Lower bounds from smaller clusters, for p π⁺ μ⁺ π⁻ π⁻

Five point charges move in continuous three-dimensional space, with H = Σ pᵢ²/2mᵢ + Σᵢ<ⱼ qᵢqⱼ/rᵢⱼ and ħ = 1. Particles 1 to 5 are p, π⁺, π⁻, π⁻, μ⁺, with charges +1, +1, −1, −1, +1 and masses 8.88, 1.321, 1.321, 1.321, 1 in muon masses, so that energies are in muonic hartree. Only Coulomb forces act, and nothing decays. E is the bottom of the spectrum, at zero total momentum, with identical particles symmetric in space. Labels such as 13 name groups of particles. Bound E by splitting H.

Bounds are rounded outwards (lower ones down, upper ones up), with each ν in the sums over pairs rounded down. Gaps, and percentages of them, come from the printed numbers.

If H is split into pieces, E is at least the sum of their ground energies. An attraction −g/r with kinetic energy νk²/2, where the momentum k is conjugate to the separation, has the ground energy −g²/(2ν). An isolated pair has ν = 1/mᵢ + 1/mⱼ:
attracting pairs | g | ν | energy alone
13, 14 | 1 | 1/8.88 + 1/1.321 | −0.5750
23, 24 | 1 | 1/1.321 + 1/1.321 | −0.3303
35, 45 | 1 | 1/1.321 + 1 | −0.2846

Drop the repulsions (12, 15, 25, 34) and divide each particle's kinetic energy equally among its attractions. Rounded down, the pairs get ν₁₃ = ν₁₄ = 0.3086; ν₂₃ = ν₂₄ = 0.6308; ν₃₅ = ν₄₅ = 0.7523, so E ≥ −½[2 × 1/0.3086 + 2 × 1/0.6308 + 2 × 1/0.7523] ≥ −6.1550. Better, particle 1 gives 0.5 to 13 and 0.5 to 14; 2 gives 0.5 to 23 and 0.5 to 24; 3 gives 0.67 to 13, 0.25 to 23 and 0.08 to 35; 4 gives 0.67 to 14, 0.25 to 24 and 0.08 to 45; 5 gives 0.5 to 35 and 0.5 to 45. Then ν₁₃ = ν₁₄ = 0.5634; ν₂₃ = ν₂₄ = 0.5677; ν₃₅ = ν₄₅ = 0.5605, and E ≥ −½[2 × 1/0.5634 + 2 × 1/0.5677 + 2 × 1/0.5605] ≥ −5.3206.

At zero total momentum p₁ can be eliminated, and any combination Σcₙpₙ with cⱼ − cᵢ = 1 (and c₁ = 0) is conjugate to the separation of i and j. A semidefinite program picks
k₁₃ = 0.342p₂ + p₃ + 0.168p₄ + 0.341p₅, ν₁₃ = 0.642
k₁₄ = 0.342p₂ + 0.168p₃ + p₄ + 0.341p₅, ν₁₄ = 0.642
k₂₃ = −0.642p₂ + 0.358p₃ − 0.095p₄ + 0.016p₅, ν₂₃ = 0.87
k₂₄ = −0.642p₂ − 0.095p₃ + 0.358p₄ + 0.016p₅, ν₂₄ = 0.87
k₃₅ = −0.014p₂ − 0.293p₃ + 0.077p₄ + 0.707p₅, ν₃₅ = 0.962
k₄₅ = −0.014p₂ + 0.077p₃ − 0.293p₄ + 0.707p₅, ν₄₅ = 0.962
To three decimals, Σνk² is 0.868p₂² + 0.868p₃² + 0.868p₄² + 1.111p₅² + 0.225p₂·p₃ + 0.225p₂·p₄ + 0.226p₂·p₅ + 0.226p₃·p₄ + 0.225p₃·p₅ + 0.225p₄·p₅, and twice the kinetic energy is 0.87p₂² + 0.87p₃² + 0.87p₄² + 1.113p₅² + 0.225p₂·p₃ + 0.225p₂·p₄ + 0.225p₂·p₅ + 0.225p₃·p₄ + 0.225p₃·p₅ + 0.225p₄·p₅. Unrounded, the latter minus the former is positive semidefinite. So E ≥ −½[2 × 1/0.642 + 2 × 1/0.87 + 2 × 1/0.962] ≥ −3.7466.

A triple can also keep part of a repulsion. Each takes a positive part of the kinetic form, which fixes its three ν (rounded here, with their shares of the isolated values; the rest of each is spent in triples that lack that pair). Its energy is at least inf (hφ)/φ for its Hamiltonian h and any φ > 0 (Barta). Here log φ is a polynomial of 255 terms in compactified distances, and Bernstein expansions verify the infimum. With optimized shares:
134: potential −0.35/r₁₃ − 0.35/r₁₄ + 0.4/r₃₄, with ν₁₃ = 0.2466 (28%), ν₁₄ = 0.2466 (28%), ν₃₄ = 0.0469 (3.1%). Its pair 13 alone would have −0.2484, and the triple is above −0.25067.
234: potential −0.27/r₂₃ − 0.27/r₂₄ + 0.33/r₃₄, with ν₂₃ = 0.3860 (25%), ν₂₄ = 0.3860 (25%), ν₃₄ = 0.0004 (0.026%). Its pair 23 alone would have −0.09443, and the triple is above −0.09540.
123 (and likewise 124): potential −0.34/r₁₃ − 0.47/r₂₃ + 0.5/r₁₂, with ν₁₃ = 0.2932 (34%), ν₂₃ = 0.5603 (37%), ν₁₂ = 0.0524 (6.0%). Its pair 23 alone would have −0.1971, and the triple is above −0.19903.
135 (and likewise 145): potential −0.31/r₁₃ − 0.48/r₃₅ + 0.5/r₁₅, with ν₁₃ = 0.2639 (30%), ν₃₅ = 0.6328 (36%), ν₁₅ = 0.0874 (7.9%). Its pair 35 alone would have −0.1820, and the triple is above −0.18395.
235 (and likewise 245): potential −0.26/r₂₃ − 0.3/r₃₅ + 0.5/r₂₅, with ν₂₃ = 0.3026 (20%), ν₃₅ = 0.4028 (23%), ν₂₅ = 0.0072 (0.41%). Its pair 35 alone would have −0.1117, and the triple is above −0.11197.
345: potential −0.22/r₃₅ − 0.22/r₄₅ + 0.27/r₃₄, with ν₃₅ = 0.3685 (21%), ν₄₅ = 0.3685 (21%), ν₃₄ < 0.0001. Its pair 35 alone would have −0.06567, and the triple is above −0.06626.
So E ≥ −0.25067 − 0.09540 − 2 × 0.19903 − 2 × 0.18395 − 2 × 0.11197 − 0.06626 ≥ −1.4023.

From above, 300 correlated Gaussians give E ≤ −0.9495, in ball arithmetic. Relative to that energy:
pieces | E ≥ | gap | seconds
pairs, equal shares | −6.1550 | 548% | –
pairs, tuned shares | −5.3206 | 460% | –
pairs, mixed momenta | −3.7466 | 295% | 0.04
triples | −1.4023 | 48% | 180
Thus −1.4023 ≤ E ≤ −0.9495, from the row for triples. Triples close 84% of the gap that pairs leave.

The rest is uncertified. The triples' own trial energies add up to −1.3903, so up to about 2.7% of their gap comes from bounding them, and the rest from the splitting. With the repulsions dropped, the best triples would give about −3.62. In the Gaussian state the repulsion is 0.379 (12), 0.224 (15), 0.180 (25) and 0.424 (34), or 43% of the pairs' gap of 2.7971. Each triple's mean in that state exceeds its bound. The last column is the loss, relative to |E|, of the best splitting without that triple and its copies.
triple | mean | excess, over all copies | loss without it
134 | −0.22193 | 0.02874 | 14%
234 | −0.04538 | 0.05002 | 8.8%
123 (×2) | −0.16033 | 0.07740 | 35%
135 (×2) | −0.14604 | 0.07582 | 28%
235 (×2) | −0.04598 | 0.13198 | 14%
345 | 0.02244 | 0.08870 | 6.3%

The relaxations' optimal ⟨1/r⟩, beside the Gaussian state's:
pairs | coupling | pairs' optimum | triples' optimum | Gaussians
12 | +1 | dropped | 0.15 | 0.379
13, 14 | −1 | 1.56 | 0.78 | 0.823
15 | +1 | dropped | 0.12 | 0.224
23, 24 | −1 | 1.15 | 0.43 | 0.478
25 | +1 | dropped | under 0.004 | 0.180
34 | +1 | dropped | 0.13 | 0.424
35, 45 | −1 | 1.04 | 0.37 | 0.252